Lowest energy at 10 flux quanta per cell in a square lattice with plane group p4gm

A spinless charge in the infinite plane has H = (−i∇ − A)² + V, with

V = 0.8 C₁
C₁ = sin 3x sin 2y − sin 2x sin 3y

Lengths are in units of a/2π and energies of (2πħ/a)²/2m, for a square of side a. Reciprocal vectors G = (h, j) have integer entries, and |G|² = h² + j². The field B = curl A is uniform, and B times the cell's area is 2π × 10. Bound the bottom E₀ of the spectrum.

Bounds are rounded outwards (lower ones down, upper ones up) unless marked ≈, and the factors exp(−X/2) and √(1 − exp(−X)) below are rounded up. Percentages come from the printed numbers.

The cell's area is 4π², so B ≈ 1.5915494, and without V the Landau levels are (2n + 1)B. Term by term V ≥ −(0.8×2) = −1.6, and subdividing the cell proves V ≥ v = −1.46. Hence E₀ ≥ B + v ≥ 0.131. By the diamagnetic inequality, E₀ is also at least its value with no field, which plane waves put above −0.025. To mix the two, let K = (−i∇ − A)² ≥ B and write H = 0.8K + (0.2K + V). The bracket is at least the bottom of −0.2∇² + V, which plane waves put above −0.132. So E₀ ≥ 0.8B − 0.132 ≥ 1.141, better than either.

Let P project on the lowest Landau level. It turns a wave exp(iG·r) into exp(−X/2) times a unitary, with X = |G|²/2B. These are the waves of V and V²:

wave | G² | sum of coefficients' sizes ≤ | X | exp(−X/2) ≤
C₁ | 13 | 2 | 4.084 | 0.130
C₂ = cos x cos y | 2 | 1 | 0.628 | 0.731
C₃ = cos 4x + cos 4y | 16 | 2 | 5.0265 | 0.082
C₄ = cos 5x cos y + cos x cos 5y | 26 | 2 | 8.17 | 0.017
C₅ = cos 6x + cos 6y | 36 | 2 | 11.3 | 0.004
C₆ = cos 5x cos 5y | 50 | 1 | 15.7 | 0.001
C₇ = cos 6x cos 4y + cos 4x cos 6y | 52 | 2 | 16.3 | 0.001

So ‖PVP‖ ≤ 1.6×0.13 = 0.208. Each wave leaks out of the level with amplitude √(1 − exp(−X)), so the squared coupling to higher levels is at most (1.6×0.992)² ≤ 2.520. It's also at most ‖PV²P‖, and
V² = 0.32 − 0.32 C₂ − 0.16 C₃ + 0.32 C₄ − 0.16 C₅ − 0.32 C₆ + 0.16 C₇
makes that at most 0.32 + 0.32×0.731 + 0.32×0.082 + 0.64×0.017 + 0.32×0.004 + 0.32×0.001 + 0.32×0.001 ≤ 0.593. The two blocks of H are at least B − 0.208 ≥ 1.3835 and 3B + v ≥ 3.3146. The 2×2 matrix with that diagonal and squared coupling 0.593 gives E₀ ≥ 1.114, which is no improvement. From above, the level's Gaussian state damps each wave by exp(−X). Centred at (1/6, 5/6)π, where C₁ ≈ −1.73, it gives E₀ ≤ 1.569.

The unitaries for (1, 0) and (0, 1) commute up to exp(±2πi × 1/10), so they reduce to 10×10 clock and shift matrices, times phases exp(iθ₁) and exp(iθ₂). Now let P keep N levels. At each θ, Ritz's method gives an upper bound. Any E < (2N + 1)B + v is a lower one if no eigenvalue falls below it on subtracting [PV²P − (PVP)²]/[(2N + 1)B + v − E] (Schur). The best state's energy is stationary in θ, so a grid of half-spacing δ misses it by at most ½Σ|V(G)|(|h| + |j|)²δ² ≈ 20.0δ², an allowance that the lower bounds include.

N | (2N + 1)B + v | E₀ ≥ | E₀ ≤ | width/(B − E₀) | allowance for θ | time
1 | 3.31 | 1.291 | 1.484 | 140% | 0.00068 | 1.2 s
2 | 6.50 | 1.413 | 1.476 | 46% | 0.00068 | 4.0 s
4 | 12.86 | 1.447 | 1.468 | 15% | 7.5×10⁻⁵ | 11 s
8 | 25.60 | 1.45318 | 1.45359 | 0.30% | 8.4×10⁻⁶ | 36 s
14 | 44.69 | 1.453259 | 1.453276 | 0.012% | 8.4×10⁻⁶ | 82 s

So 1.453259 ≤ E₀ ≤ 1.453276, and the lattice lowers the energy by between 0.138273 and 0.138291. The lowest level's upper bound alone finds 78% of the proved 0.138273. At other fields:

flux quanta | B | E₀ | B − E₀
0 | 0 | [−0.025, −0.024] | [0.024, 0.025]
5 | 0.7958 | [0.747, 0.751] | [0.044, 0.049]
10 | 1.5915494 | [1.453259, 1.453276] | [0.138273, 0.138291]
20 | 3.1831 | [2.865, 2.866] | [0.317, 0.319]